Dicke model of 10 + 10 qubits with a direct dipole coupling

Qubits with Pauli matrices X, Y, Z form groups of N = 10 and 10, and Σₛ sums over group s. They couple to an untruncated mode through q = a + a† and yₛ = ΣₛXᵢ/√Nₛ. In units of a's quantum,
H = a†a + 0.25Σ₁Zᵢ + Σ₂Zᵢ + 0.3qy₁ + 0.5qy₂ − 0.1y₁y₂.
Enclose the ground energy E over all spin sectors, and ⟨q²⟩.

Bounds are rounded outwards (lower ones down, upper ones up), and product states' energies are rounded up. Gaps come from the printed numbers.

With |A|² = A†A, a†a = |a − a†|²/4 + q²/4 − 1/2, so the commuting coordinates x = (q, y₁, y₂) have the potential xᵀKx/4, with K = [1, 0.6, 1; 0.6, 0, −0.2; 1, −0.2, 0]. The qubits' splittings are Δ = 0.5, 2. If each group were an oscillator (Holstein–Primakoff), the squared frequencies would be the eigenvalues of diag(1, 0.5, 2)(K + diag(0, 0.5, 2)), so z³ − 5.25z² + 3.03z + 0.5 = 0 and z ≈ −0.133, 0.822, 4.56. A negative root means that ⟨X⟩ = 0 is unstable at large N, so there is no estimate. A product state with ⟨X⟩ = 0.809, 0.496, and each mode in its best Gaussian state, gives E ≤ −12.961. Ritz's method on 3751 permutation-symmetric states about ⟨X⟩ = 0 gives E ≤ −13.068, a gain of C ≈ 0.107.

From below, subtract |A|²/4 for one operator A on each mode and each qubit, as if the ground state were a Gaussian in x.
For a: A = (a − a†) + 0.83q + 0.74y₁ + 0.4y₂. Its commutator leaves (0.83 − 1)/2 = −0.085.
For a qubit of group 1: A = −icY + 0.93(X − y₁/√10) + (0.27q + 0.44y₁ − 0.1y₂)/√10. Its own X has the weight 0.93 + (0.44 − 0.93)/10 = 0.881, so c = 0.5/0.881 ≈ 0.56754 makes the commutator supply 0.25Z. In the sum over the group, Σ(X − y/√N)² = N − y² and its cross terms cancel, so the group costs 10(c² + 0.93²)/4 ≤ 2.968.
For a qubit of group 2: A = −icY + 1.52(X − y₂/√10) + (0.47q − 0.31y₁ + 1.46y₂)/√10. Its own X has the weight 1.52 + (1.46 − 1.52)/10 = 1.514, so c = 2/1.514 ≈ 1.3210, and the cost is 10(c² + 1.52²)/4 ≤ 10.139.
Let W's rows be the linear forms in x that end each A. What is left of K is
K + diag(0, 0.93², 1.52²) − WᵀW = [0.0173, 0.0127, 0.0088; 0.0127, 0.0276, 0.0006; 0.0088, 0.0006, 0.0088].
That is positive semidefinite, with the nonzero pivots 0.017, 0.018, 0.0024, so E ≥ −0.085 − 2.968 − 10.139 = −13.192.

With more digits, and with parts of W left out:
restriction | lower bound | gap/C | time
no x in the mode's A (adiabatic) | −13.464 | 3.7 | 10 ms
W diagonal | −14.390 | 12 | 10 ms
no q in the qubits' A | −13.331 | 2.5 | 10 ms
no y in the mode's A | −13.438 | 3.5 | 20 ms
no restriction | −13.164 | 0.90 | 20 ms

Re-optimized squares give H + 0.05q² ≥ −12.808 and H − 0.05q² ≥ −13.933. Subtracting E ≤ −13.068 and dividing shows 5.2 ≤ ⟨q²⟩ ≤ 17.3 in the ground state, where a's vacuum has 1.

With one thing changed, and C taken afresh in each row:
change | product state's ⟨X⟩ | its energy | oscillator estimate | E | gap/C
mode–qubit couplings × 0.25 | 0, 0 | −12.500000 | −12.514696 | [−12.514661, −12.514649] | 8.2e-4
× 0.5 | 0, 0 | −12.50000 | −12.55110 | [−12.55069, −12.55053] | 0.0032
× 0.75 | 0, 0 | −12.5000 | −12.6454 | [−12.6379, −12.6350] | 0.021
× 1.5 | 0.974, 0.866 | −18.243 | unstable | [−18.390, −18.277] | 3.3
× 2 | 0.992, 0.954 | −28.260 | unstable | [−28.366, −28.273] | 7.2
each N × 4 | 0.809, 0.496 | −51.847 | unstable | [−52.047, −51.943] | 1.1
each N × 20 | 0.809, 0.496 | −259.237 | unstable | [−259.436, −259.332] | 1.1